Which solvable potential comes closest to a Coulomb potential with core polarization?

In the continuum in three dimensions, H = −½∇² + V(r) in atomic units, with V(r) = −1/r − 3/(r² + 1)². With n radial nodes, bound the levels (n = 0, ℓ = 4), (n = 3, ℓ = 0), (n = 0, ℓ = 6) and (n = 2, ℓ = 3) by pointwise comparison with solvable potentials. Errors, in brackets, are relative to the binding energy.

Bounds are rounded outwards (lower ones down, upper ones up). Errors and the gap come from the printed numbers.

Let U be V plus the centrifugal term. If U − W ≥ c everywhere, min–max puts each level above c plus W's level, and U − W ≤ c puts it below. Each c is proved in interval arithmetic, for rounded parameters. Only some of the forms tried are listed. On each side the last is the best, leaving aside any that barely improves on a simpler one or whose fitted range far exceeds the state's radius. Errors are measured from the middle of the node count's interval.

For n = 0, ℓ = 4, U = −1/r − 3/(r² + 1)² + 10/r², and a validated node count gives −0.0200152 < E < −0.0200151.
- The Kratzer form, W = ½[s(s − 1)/r² − b/r], has the level ½[−b²/(2n + 2s)²]. With s = 4.81 and b = 1.87: W = 9.16305/r² − 0.935/r and U − W ≥ −0.001269, tightest at r ≈ 25. Adding ½[−(1.87/9.62)²] ≈ −0.018893 gives E ≥ −0.02017 (0.77%).
- The oscillator form, W = ½[s(s − 1)/r² + b²r²], has the level ½[b(4n + 2s + 1)]. With s = 5 and b = 0.00612: W = 10/r² + 0.0000187272r² and U − W ≤ −0.05019, tightest at r ≈ 30. Adding ½[0.00612·11] ≈ 0.03366 gives E ≤ −0.0165 (18%).
- Coulomb, with s = 5 and b = 2: W = 10/r² − 1/r and U − W ≤ 0, tightest at r = ∞. Adding ½[−(2/10)²] ≈ −0.0200000 gives E ≤ −0.020000 (0.076%).
- From above, the search found no gain from moving s away from 5 in the Coulomb form.
The gap is 0.85%. This is how far the two best curves lie from U:
r | 13 | 19 | 27 | 36 | 47
probability inside r | 2% | 15% | 52% | 85% | 98%
Kratzer, below | 0.001118 | 0.000143 | 0.000004 | 0.000107 | 0.000264
Coulomb, above | 0.000104 | 0.000023 | 0.000006 | 0.000002 | 0.000001

For n = 3, ℓ = 0, U = −1/r − 3/(r² + 1)², and a validated node count gives −0.03820 < E < −0.03819.
- The Eckart form, W = ½[s(s − 1)α²/sinh²(αr) − bα coth(αr)], has the level ½[−b²/(2n + 2s)² − α²(n + s)²] if b > 2α(n + s)². With α = 0.1, s = 1 and b = 4.14: W = −0.207 coth(0.1r) and U − W ≥ 0.16195, tightest at r ≈ 15. Adding ½[−(4.14/8)² − 0.4²] ≈ −0.21390 gives E ≥ −0.0520 (36%).
- Coulomb, with s = 1 and b = 2: W = −1/r and U − W ≤ 0, tightest at r = ∞. Adding ½[−(2/8)²] ≈ −0.03125 gives E ≤ −0.0312 (18%).

For n = 0, ℓ = 6, U = −1/r − 3/(r² + 1)² + 21/r², and a validated node count gives −0.010204913 < E < −0.010204912.
- Kratzer, with s = 6.87 and b = 1.93: W = 20.16345/r² − 0.965/r and U − W ≥ −0.0003667, tightest at r ≈ 48. Adding ½[−(1.93/13.74)²] ≈ −0.00986532 gives E ≥ −0.010233 (0.28%).
- Oscillator, with s = 7 and b = 0.00242: W = 21/r² + 0.0000029282r² and U − W ≤ −0.02703, tightest at r ≈ 56. Adding ½[0.00242·15] ≈ 0.01815 gives E ≤ −0.0088 (14%).
- Coulomb, with s = 7 and b = 2: W = 21/r² − 1/r and U − W ≤ 0, tightest at r = ∞. Adding ½[−(2/14)²] ≈ −0.010204082 gives E ≤ −0.01020408 (0.0082%).

For n = 2, ℓ = 3, U = −1/r − 3/(r² + 1)² + 6/r², and a validated node count gives −0.0139270 < E < −0.0139269.
- Kratzer, with s = 3.76 and b = 1.91: W = 5.1888/r² − 0.955/r and U − W ≥ −0.000626, tightest at r ≈ 36. Adding ½[−(1.91/11.52)²] ≈ −0.013745 gives E ≥ −0.01438 (3.3%).
- Oscillator, with s = 4 and b = 0.00161: W = 6/r² + 0.00000129605r² and U − W ≤ −0.0206, tightest at r ≈ 73. Adding ½[0.00161·17] ≈ 0.01369 gives E ≤ −0.0069 (50%).
- Coulomb, with s = 4 and b = 2: W = 6/r² − 1/r and U − W ≤ 0, tightest at r = ∞. Adding ½[−(2/12)²] ≈ −0.0138889 gives E ≤ −0.013888 (0.28%).

By these comparisons, the step from (n = 3, ℓ = 0) up to (n = 0, ℓ = 4) is between 0.011 and 0.032, which proves their order.